Order of two Bloch levels at k = (0, 1/2, 0) in a monoclinic lattice with space group P2/m

A particle in the infinite continuum has H = −∇² + V, with

V = 0.5 C₁ + 0.4 C₂ + 0.2 C₃
C₁ = cos y
C₂ = cos x cos y
C₃ = cos z

The coordinates are the phases bᵢ·r of the cell's reciprocal basis, so ∇² = ∂x² + 0.5∂x∂z + 0.75∂y² + 2∂z², with energies in units of ħ²b₁²/2m. Reciprocal vectors G = (h, j, l) have integer entries, and |G|² = h² + 0.5hl + 0.75j² + 2l².

At Bloch vector k = (0, 1/2, 0), sector A is even under (x, y, z) → (−x, −y, −z) and (x, −y, z). Sector B is even under (−x, y, −z), and odd under (x, −y, z). Bound their lowest levels, E_A and E_B, and Δ = E_B − E_A.

Bounds are rounded outwards (lower ones down, upper ones up). Percentages and bounds on Δ come from the printed numbers.

Term by term, V ≥ v = −(0.5×1 + 0.4×1 + 0.2×1) = −1.1.

Sector A has symmetrized waves of kinetic energy 0.1875, 1.1875, 1.6875, …, of which eight are needed.

function | kinetic energy t | mean square
f₁ = cos(y/2) | 0.1875 | 1/2
f₂ = cos x cos(y/2) | 1.1875 | 1/4
f₃ = cos(3y/2) | 1.6875 | 1/2
f₄ = cos(y/2) cos z | 2.1875 | 1/4
f₅ = cos x cos(3y/2) | 2.6875 | 1/4
f₆ = cos(3y/2) cos z | 3.6875 | 1/4
f₇ = cos(5y/2) | 4.6875 | 1/2
f₈ = cos x cos(5y/2) | 5.6875 | 1/4

C₁f₁ = (1/2) f₁ + (1/2) f₃
C₂f₁ = (1/2) f₂ + (1/2) f₅
C₃f₁ = f₄
Vf₁ = 0.25 f₁ + 0.2 f₂ + 0.25 f₃ + 0.2 f₄ + 0.2 f₅
C₁f₃ = (1/2) f₁ + (1/2) f₇
C₂f₃ = (1/2) f₂ + (1/2) f₈
C₃f₃ = f₆
Vf₃ = 0.25 f₁ + 0.2 f₂ + 0.2 f₆ + 0.25 f₇ + 0.2 f₈

So f₁ has energy θ = 0.1875 + 0.25 = 0.4375, and squared couplings (after normalization) w₂ = 0.2²/2 = 0.02, w₃ = 0.25² = 0.0625, w₄ = 0.2²/2 = 0.02 and w₅ = 0.2²/2 = 0.02. Orthogonal to f₁ and f₃, H ≥ t + v ≥ 1.1875 − 1.1 = 0.0875. So E = 0.032 is a lower bound if the Schur complement of H − E on f₁ and f₃ is nonnegative. Each other function lowers that by at most the product of its couplings over t + v − E, which leaves 1/2 × [[a, b], [b, c]], with
a = 0.4055 − 0.02/0.0555 − 0.02/1.0555 − 0.02/1.5555 ≥ 0.0133
c = 1.6555 − 0.02/0.0555 − 0.02/2.5555 − 0.0625/3.5555 − 0.02/4.5555 ≥ 1.2653
|b| = |0.25 − 0.02/0.0555| ≤ 0.1104
As a > 0 and ac ≥ b², E_A ≥ 0.032. From above, f₁ + u f₃ has energy (0.4375 + 0.5 u + 1.6875 u²)/(1 + u²), and u = −0.19 gives E_A ≤ 0.390.

Sector B starts at t = 0.1875, 1.1875, 1.6875, …, of which eight are needed.

function | t | mean square
g₁ = sin(y/2) | 0.1875 | 1/2
g₂ = cos x sin(y/2) | 1.1875 | 1/4
g₃ = sin(3y/2) | 1.6875 | 1/2
g₄ = sin(y/2) cos z | 2.1875 | 1/4
g₅ = cos x sin(3y/2) | 2.6875 | 1/4
g₆ = sin(3y/2) cos z | 3.6875 | 1/4
g₇ = sin(5y/2) | 4.6875 | 1/2
g₈ = cos x sin(5y/2) | 5.6875 | 1/4

C₁g₁ = −(1/2) g₁ + (1/2) g₃
C₂g₁ = −(1/2) g₂ + (1/2) g₅
C₃g₁ = g₄
Vg₁ = −0.25 g₁ − 0.2 g₂ + 0.25 g₃ + 0.2 g₄ + 0.2 g₅
C₁g₃ = (1/2) g₁ + (1/2) g₇
C₂g₃ = (1/2) g₂ + (1/2) g₈
C₃g₃ = g₆
Vg₃ = 0.25 g₁ + 0.2 g₂ + 0.2 g₆ + 0.25 g₇ + 0.2 g₈

Here θ = 0.1875 − 0.25 = −0.0625, and w₂ = 0.2²/2 = 0.02, w₃ = 0.25² = 0.0625, w₄ = 0.2²/2 = 0.02 and w₅ = 0.2²/2 = 0.02. Keeping g₁ and g₃, with E = −0.212 below 1.1875 − 1.1:
a = 0.1495 − 0.02/0.2995 − 0.02/1.2995 − 0.02/1.7995 ≥ 0.0562
c = 1.8995 − 0.02/0.2995 − 0.02/2.7995 − 0.0625/3.7995 − 0.02/4.7995 ≥ 1.8049
|b| = |0.25 + 0.02/0.2995| ≤ 0.3168
As a > 0 and ac ≥ b², E_B ≥ −0.212. From above, g₁ + u g₃ has energy (−0.0625 + 0.5 u + 1.6875 u²)/(1 + u²), and u = −0.14 gives E_B ≤ −0.097.

So far −0.602 ≤ Δ ≤ −0.129, which already puts B lower. Now let P project on a sector's n functions of least kinetic energy, listed above or not. Ritz's upper bound ignores the rest. Schur's lower bound keeps the couplings to them, but lowers V to −1.1 among them. Aronszajn's lowers W = V + 1.1 ≥ 0 to WP(PWP)⁻¹PW, and also bounds the second level, which Temple's inequality needs.

sector | n | Ritz (upper) | Schur | Aronszajn | Temple | (upper − best lower)/splitting | time
A | 1 | 0.44 | 0.01 | 0.03 | no bound | 81% | 6 ms
A | 3 | 0.378 | 0.339 | 0.341 | 0.330 | 7.3% | 5 ms
A | 8 | 0.3619 | 0.3604 | 0.3605 | 0.3570 | 0.28% | 6 ms
A | 19 | 0.360837 | 0.360821 | 0.360821 | 0.360723 | 0.0032% | 7 ms
A | 44 | 0.36082371 | 0.36082363 | 0.36082363 | 0.36082283 | 1.6×10⁻⁵% | 10 ms
B | 1 | −0.06 | −0.23 | −0.21 | −0.66 | 30% | 5 ms
B | 3 | −0.121 | −0.157 | −0.154 | −0.176 | 6.5% | 5 ms
B | 8 | −0.1427 | −0.1440 | −0.1440 | −0.1474 | 0.26% | 6 ms
B | 19 | −0.143720 | −0.143738 | −0.143738 | −0.143846 | 0.0036% | 6 ms
B | 44 | −0.14373574 | −0.14373582 | −0.14373582 | −0.14373661 | 1.6×10⁻⁵% | 10 ms

Hence −0.50455953 ≤ Δ ≤ −0.50455937, and B is lower. Among all the levels at this k (uncertified), E_A is band 2 and E_B is band 1.

First-order perturbation theory gives Δ = −0.5. Second order gives 0.4375 − 0.02/1 − 0.0625/1.5 − 0.02/2 − 0.02/2.5 ≈ 0.35783 for A, which is provably too low, by about 0.59% of |Δ|. For B it gives −0.0625 − 0.02/1 − 0.0625/1.5 − 0.02/2 − 0.02/2.5 ≈ −0.14217, which is provably too high, by about 0.31% of |Δ|.

Against E_B ≈ −0.143736, at n = 8 the Ritz value, −0.142770, is 0.000966 too high and the Schur bound, −0.143977, is 0.000241 too low. The omitted part of the state has mean kinetic energy 4.9 and mean potential −0.2 (uncertified), where the bound assumes −1.1. Giving every omitted function the least of their kinetic energies, 4.1875, makes the Schur bound −0.144263, which multiplies its error by 2.2.